Magnetization steps of spins 1/2 on a 12-site fragment of the simple cubic lattice

All 12 sites have spin s = 1/2. H = Σ J Sᵢ·Sⱼ over 16 bonds:
J = 1 on 1–2, 1–7, 2–8, 3–4, 3–5, 4–6, 5–6, 5–7, 5–11, 6–8, 6–12, 7–8, 7–9, 8–10, 9–10, 11–12
Bound the lowest energy E(S) of each total spin. With M the total Sᶻ, which M are provably the ground state's in H − hM?

Bounds on E(S) are rounded outwards (lower ones down, upper ones up), and the largest ε is rounded up. Gaps, steps and percentages come from the printed numbers.

The polarized state has E(6) = 16×0.25 = 4. A magnon Σ uᵢS⁻ᵢ lowers this by ε if εuᵢ = Σⱼ J sⱼ(uᵢ − uⱼ). Here Σⱼ J sⱼ is 1 on {1,2,3,4,9,10,11,12} and 2 on {5,6,7,8}, which leads to ε(ε − 1/2)²(ε − 1)(ε − 3/2)³(ε − 5/2)(ε² − (5/2)ε + 1/2)(ε² − (9/2)ε + 4) = 0. The largest ε is the top root of ε² − (9/2)ε + 4, just under 3.2808. Magnons are bosons whose hard cores and SᶻSᶻ repulsion (J > 0) only raise the energy, so E(6 − k) ≥ 4 − 3.2808k, and ε is the saturation field.

For S = 4, split H − 2.5M into solvable pieces, whose minima add up to a lower bound. S(A) sums the spins on the sites A, and a ⊗ b → c gives the sizes of two spins and of their sum. M′ is a piece's own M:
  S₁·S₂ − M′ is least at 1/2 ⊗ 1/2 → 0: −0.75 − 1×0 = −0.75; likewise S₃·S₄, S₉·S₁₀ and S₁₁·S₁₂
  S₅·S(3,11) − 1.5M′ is least at 1/2 ⊗ 1 → 1/2: −1 − 1.5×(1/2) = −1.75; likewise S₆·S(4,12), S₇·S(1,9) and S₈·S(2,10)
  S(5,8)·S(6,7) − M′ is least at 1 ⊗ 1 → 0: −2 − 1×0 = −2
The pieces' fields total 1.5 + 1 = 2.5 on every site. The sum is −4×0.75 − 4×1.75 − 2 = −12, so at M = S, E(S) ≥ −12 + 2.5S.

A moment bound minimizes ⟨H⟩ requiring only ⟨O†O⟩ ≥ 0 for spin polynomials O of a given degree (at degree 3, scalars and vectors on connected sites), and that S² acts as S(S+1) in the moments used. From degree 2 it also uses two facts about a sector's lowest state: ⟨[H, Sᵢ·Sⱼ×Sₖ]⟩ = 0, and ⟨[O, [H, O]]⟩ ≥ 0 for O = Σ c Sᵢ·Sⱼ. At S = 4 the sizes are 12 (<0.1 s), 165 (0.2 s) and 356 (0.3 s) moments. Certified bounds on E(S), with the pieces retuned for each S:
S | multiplets | magnons ≥ | pieces ≥ | degree 1 ≥ | degree 2 ≥ | degree 3 ≥ | trial ≤
5 | 11 | 0.719 | 0.500 | −6.323 | 0.719 | 0.719 | 0.720
4 | 54 | −2.562 | −2.000 | −8.271 | −1.840 | −1.802 | −1.797
3 | 154 | −5.843 | −4.500 | −9.787 | −3.641 | −3.553 | −3.502
2 | 275 | −9.124 | −6.000 | −10.902 | −4.997 | −4.932 | −4.881
1 | 297 | −12.404 | −7.000 | −11.636 | −5.960 | −5.889 | −5.842
0 | 132 | −15.685 | −7.000 | −12.001 | −6.497 | −6.488 | −6.487

Relative to the spectrum's width, about 4 + 6.487 = 10.487, the worst gaps to the trial energies are 88% for magnons (at S = 0), 11% for pieces (at S = 1), 67% for degree 1 (at S = 5), 1.3% for degree 2 (at S = 3) and 0.49% for degree 3 (at S = 2).

M = S is lowest wherever its trial energy − hS is below the lower bound − hS′ of every other spin S′. That proves these steps below saturation:
  M = 0 between h = 0 and −5.889 + 6.487 = 0.598
  M = 1 between h = −5.842 + 6.488 = 0.646 and −4.932 + 5.842 = 0.91
  M = 2 between h = −4.881 + 5.889 = 1.008 and −3.553 + 4.881 = 1.328
  M = 3 between h = −3.502 + 4.932 = 1.43 and −1.802 + 3.502 = 1.7
  M = 4 between h = −1.797 + 3.553 = 1.756 and 0.719 + 1.797 = 2.516
  M = 5 between h = 0.72 + 1.802 = 2.522 and 4 − 0.72 = 3.28
The widest of these, at 2/3 of the full M, spans 23% of the saturation field. The graph is bipartite, so Lieb–Mattis gives S = 0 at h = 0 without any numerics.